Weighted clusters for a compass–Γ-type model on a six-coordinated trigonal net, K = (−1, −1), Γ = 0.5

Spins 1/2 with Pauli matrices σ = (X, Y, Z) sit on an infinite six-coordinated trigonal net. Its 3D cell has six sites (A1 to A6), and A6(0,1,0) is A6 shifted by (0,1,0) cells. Each cell's 18 bonds form two symmetry classes:
class 1, K₁ = −1: x-bonds A1–A2, A1–A6(0,1,0), A2–A3, A3–A4(0,1,0), A4–A5, A5–A6 (making hexagons)
class 2, K₂ = −1: y-bonds A1–A2(1,0,0), A1–A6(0,1,−1), A2–A3(0,−1,0), A3–A4(0,1,−1), A4–A5(−1,0,0), A5–A6(0,1,0); z-bonds A1–A2(0,0,1), A1–A6, A2–A3(1,0,0), A3–A4, A4–A5(0,0,−1), A5–A6(−1,0,0) (making separate nets)
H = Σ K σᵞᵢσᵞⱼ + Γ Σ (σᵅᵢσᵝⱼ + σᵝᵢσᵅⱼ) counts each bond once, with Γ = 0.5. Here γ is the bond's own axis, and α and β are the other two. Bound the ground-state energy per site, e.

Bounds are rounded outwards (lower ones down, upper ones up). Unless stated otherwise, gaps and percentages come from the printed numbers.

Let k₁, k₂ be the means of ⟨σᵞσᵞ⟩ over each class and g₁, g₂ those of ⟨σᵅσᵝ + σᵝσᵅ⟩ over each class. Then e = −k₁ − 2k₂ + 0.5 g₁ + g₂. A symmetry that permutes the bonds' axes permutes X, Y and Z with them, by a rotation that includes time reversal if the permutation is odd. One bond is diagonal in Bell states, with levels 1, 1, −2, 0. Term by term, e ≥ −3 × 2 = −6.0000.

Any state bounds e from above. These repeat a unit along the given cell vectors, perhaps with commuting or disjoint gates on top, so that interval arithmetic can evaluate them on the infinite lattice.
optimized unit | repeated by | e ≤
twelve unentangled spins | (1,1,0) (1,0,−1) (0,1,−1) | −1.6861
twelve spins with 36 commuting gates exp(−iθSᶻSᶻ), one a bond, in local axes | (1,1,0) (1,0,−1) (0,1,−1) | −1.9824
one 16-site and one 8-site cluster | (1,0,1) (1,0,−1) (0,2,0) | −1.8660
one 12-site cluster joined by two 4-site and two 2-site gates | (1,1,0) (1,0,−1) (0,1,−1) | −1.9675

For Anderson's cluster bound, spread one cell's total couplings, −6 for k₁, −12 for k₂, 3 for g₁ and 6 for g₂, over the matching terms in a cluster, to make an operator W. Averaged over its symmetry copies, ⟨W⟩ = 6e in the ground state, so e ≥ λ/6 for its lowest eigenvalue λ. The weights can be tuned, and other terms added with weights that cancel over equivalent places, since neither changes that average. These are five of 36 clusters tried with tuned weights, each the best trade-off of bound and simplicity in its size range, except IV, picked as a weaker contrast:
I, A1 with four of its six neighbours: A1, A2, A6(0,1,0), A6, A2(1,0,0)
II, A1 with its six neighbours: A1, A2, A6(0,1,0), A6, A2(1,0,0), A2(0,0,1), A6(0,1,−1)
III, a class-2 bond with six of its ten neighbours: A1, A2(1,0,0), A3(1,0,0), A2, A6(0,1,0), A6(0,1,−1), A6, A2(0,0,1)
IV, a hexagon with two of its 22 neighbours: A1, A2, A3, A4, A5, A6, A3(0,−1,0), A6(0,1,0)
V, a hexagon with four of its 20 neighbours: A1, A6, A5, A4(1,0,0), A3(1,0,0), A2(1,0,0), A2, A5(1,0,0), A6(0,1,0), A3(1,−1,0)

The table has certified lower bounds on e, with the number of free weights in brackets. The gap is from a row's best bound to the best trial state's energy, relative to that energy's magnitude, 1.9824.
cluster | sites | bonds by class | equal weights | tuned weights | added pair terms | added four-site terms | gap | seconds
I | 5 | 2+2 | −3.1965 | none free | −2.9697 (6) | none free | 50% | <0.1
II | 7 | 2+4 | −2.7224 | −2.7224 (2) | −2.5032 (19) | not run | 26% | 0.4
III | 8 | 3+5 | −2.8993 | −2.6505 (12) | −2.4120 (152) | not run | 22% | 10
IV | 8 | 6+4 | −4.0682 | −4.0609 (2) | −4.0351 (15) | not run | 104% | 0.4
V | 10 | 6+8 | −3.0803 | −2.7863 (4) | −2.7695 (29) | not run | 40% | 10
On III, tuned weights close 27% of the gap from −2.8993 and added pair terms 26%. The 7 sites of II beat the 8 of IV by 1.5319.

Number the sites of III from 1 to 8. Each row's terms share its weight evenly.
for | terms | equal weight | mean in a ground state of that W | tuned weight
k₁ | 1–4 | −2 | 0.211 | −2
k₁ | 1–5 | −2 | 0.271 | −3
k₁ | 2–3 | −2 | 0.471 | −1
k₂ | 1–2 | −2.4 | 0.632 | −3.4
k₂ | 1–6 | −2.4 | 0.730 | −2.8
k₂ | 1–7 | −2.4 | 0.457 | −3
k₂ | 1–8 | −2.4 | 0.457 | −3
k₂ | 3–4 | −2.4 | 0.846 | 0.2
g₁ | 1–4 | 1 | −0.579 | 1.8
g₁ | 1–5 | 1 | −1.105 | 0.9
g₁ | 2–3 | 1 | −1.113 | 0.3
g₂ | 1–2 | 1.2 | −0.386 | 1.6
g₂ | 1–6 | 1.2 | −0.622 | 1.3
g₂ | 1–7 | 1.2 | −1.005 | 1.2
g₂ | 1–8 | 1.2 | −1.005 | 1.2
g₂ | 3–4 | 1.2 | −1.314 | 0.7
Equal weights let g₂ be −1.314 on 3–4 but −0.386 on the equivalent 1–2. Tuning gives these two terms the weights 0.70 and 1.6, and both means become −0.771 in a mixture of the tuned W's lowest states. With these rounded weights, interval Cholesky factorization proves W ≥ −15.9087, so e ≥ −2.6515. The table's −2.6505 comes from a separate certificate, with the weights tuned to seven decimals.

That optimum still tells apart operators that the lattice makes equivalent. Added terms equalize the sets (a), (b) and (c) in turn, each the best of up to four tried, using ten of the 140 further free weights.
set | added terms | mean just before its turn | weight
(a) | X₁Y₃ | −0.182 | −0.01
(a) | Z₁X₃ | −0.173 | 0.49
(a) | X₄Z₆ | −0.365 | −1.42
(a) | Y₄X₆ | 0.008 | 1.34
(a) | X₅Y₈ | −0.350 | −1.69
(a) | Z₅X₈ | 0.148 | 1.29
(b) | X₃Z₇ | −0.232 | −0.42
(b) | Z₃X₇ | 0.298 | 0.42
(c) | Z₁X₂ | −0.394 | −1.58
(c) | X₁Z₆ | −0.234 | 0.69
(c) | Y₁X₇ | −0.391 | −0.3
(c) | X₁Y₈ | −0.218 | 0.88
(c) | Y₃X₄ | −0.277 | 0.31
The 16 earlier weights are now −2.77, −2.59, −0.64, −3.39, −2.56, −3.17, −2.65, −0.23, 1.47, 1.38, 0.15, 2.02, 1.27, 1.32, 1.35, 0.04. With this rounding, W ≥ −14.9109, so e ≥ −2.4852, a gain of 0.1663. With unrounded weights, the three steps bring 69%, 13% and 18% of the gain. The table's −2.4120 comes from a separate certificate, with all 152 free weights tuned to seven decimals.

The best lower bound is the table's entry for III with added pair terms, whose certificate isn't printed. So −2.4120 ≤ e ≤ −1.9824, which is 0.2963 to 0.7259 below the unentangled state's −1.6861.
uncertified mean | optimum of cluster III | best trial state | difference × coefficient in e
k₁ | 0.3656 | 0.1226 | 0.2430
k₂ | 0.5198 | 0.4327 | 0.1742
g₁ | −0.6608 | −0.9918 | −0.1655
g₂ | −0.6763 | −0.4985 | 0.1778
The last column adds up to 0.4295, which differs from cluster III's gap of 0.4296 owing to rounding.

Retuning cluster III, without added terms, at other values of Γ gives these bounds, beside its uncertified means:
Γ | e ≥ | k₁ | k₂ | g₁ | g₂
−0.1 | −1.8055 | 0.48 | 0.57 | 0.74 | 0.58
0.1 | −1.7999 | 0.49 | 0.56 | −0.68 | −0.56
0.3 | −2.2053 | 0.47 | 0.54 | −0.69 | −0.73
0.7 | −3.1278 | 0.25 | 0.57 | −1.01 | −0.74
0.9 | −3.6337 | 0.19 | 0.57 | −1.06 | −0.75
1.3 | −4.6695 | 0.16 | 0.56 | −1.04 | −0.79
Used as a trial state at another Γ, the original ground state has energy e + (g₁ + 2g₂)(Γ − 0.5), which can't be below that row's bound. Since e ≤ −1.9824, Γ = 1.3 gives g₁ + 2g₂ ≥ (−4.6695 + 1.9824)/0.8 ≥ −3.359 and Γ = 0.1 gives g₁ + 2g₂ ≤ (−1.7999 + 1.9824)/(−0.4) ≤ −0.456.